Randomly frozen atoms in a harmonic body-centred cubic lattice: the zero-point energy

Atoms of mass 1 on the infinite body-centred cubic lattice have one displacement x each. A site has 8 neighbours. A bond costs ½K(x_i − x_j)², with K = 1. Independently, with probability 1/4, each atom is frozen in place.
Bound the quantum ground-state energy per atom, e, with ħ = 1.

Bounds and ranges, including those in percent, are rounded outwards (lower ends down, upper ends up). Gaps and other percentages come from the printed bounds.

Let ξ = 1 or 0 be the factor on an atom's inverse mass, so that ξ_k = ⟨ξᵏ⟩ = 3/4 for every k ≥ 1. With D the force-constant matrix in mass-weighted coordinates, e = ½ tr √D per atom. This is 1.387305 to 1.387345 if every ξ = 1, and 0 if every ξ = 0. It is jointly concave in the ξ's and, as a trace norm, jointly convex in their square roots. By Jensen's inequality, the uniform crystal with ξ = 3/4 gives e ≤ 1.202, and that with ξ = 9/16 = ⟨√ξ⟩² gives e ≥ 1.040. The latter is also the energy of two pure domains, up to rounding.

At most μ₀ = 3/4 mode per atom can have ω > 0. The moments μ_k = tr Dᵏ per atom are sums over closed walks on the atoms. Staying has the weight 8/m, and stepping along a bond −K/m. Using one atom j times brings a factor ξ_j:
μ₁ = 8ξ₁ = 6
μ₂ = 64ξ₂ + 8ξ₁² = 105/2
μ₃ = 512ξ₃ + 192ξ₁ξ₂ = 492
μ₄ = 4096ξ₄ + 2048ξ₁ξ₃ + 1032ξ₂² + 112ξ₁²ξ₂ + 96ξ₁⁴ = 39057/8
μ₅ = 32768ξ₅ + 20480ξ₁ξ₄ + 20800ξ₂ξ₃ + 2240ξ₁²ξ₃ + 2240ξ₁ξ₂² + 3840ξ₁³ξ₂ = 50901

Now 2e sums ω over the modes, and μ_k sums ω²ᵏ. By Hölder's inequality, e ≤ ½√(μ₀μ₁) ≤ 1.0607 and e ≥ ½√(μ₁³/μ₂) ≥ 1.0141. Polynomials that are nonnegative for ω ≥ 0 and have no odd power beyond ω, summed over the modes, do better:
(ω − 3)⁴(ω² + 12ω + 45) = ω⁶ − 45ω⁴ + 1215ω² − 3888ω + 3645 ≥ 0, so 7776e ≤ 3645μ₀ + 1215μ₁ − 45μ₂ + μ₃, or e ≤ 1.0486.
ω(ω − 3)⁴(ω³ + 12ω² + 52.2ω + 86.4) = ω⁸ − 37.8ω⁶ + 567ω⁴ − 5103ω² + 6998.4ω ≥ 0, so 13996.8e ≥ 5103μ₁ − 567μ₂ + 37.8μ₃ − μ₄, or e ≥ 1.0406.

Such polynomials with n double roots need the moments up to μ_2n, and the best roots are Gauss nodes. The moments are exact, from an expansion in the fluctuations of ξ with the listed number of terms.
n | μ_2n/μ_(2n−1) | terms | e ≥ | e ≤ | gap/upper bound | seconds from n − 1 to n
2 | 9.92 | 468 | 1.0421 | 1.0479 | 0.55% | 0.004
3 | 10.9 | 5020 | 1.04591 | 1.04692 | 0.096% | 0.02
4 | 11.7 | 50352 | 1.046591 | 1.046814 | 0.021% | 0.1
5 | 12.2 | 485240 | 1.046743 | 1.046796 | 0.0051% | 1
In all, 1.046743 ≤ e ≤ 1.046796.

The random mixture lies 0.599% to 0.608% above two pure domains. At other probabilities, with n = 4:
probability | μ₁ | μ₂ | e ≥ | e ≤ | excess over domains
0.1 | 7.2 | 64.08 | 1.25121 | 1.25204 | 0.20% to 0.28%
0.5 | 4 | 34 | 0.701225 | 0.701243 | 1.088% to 1.095%
0.75 | 2 | 16.5 | 0.352134 | 0.352135 | 1.527% to 1.531%
0.9 | 0.8 | 6.48 | 0.141197 | 0.141198 | 1.774% to 1.779%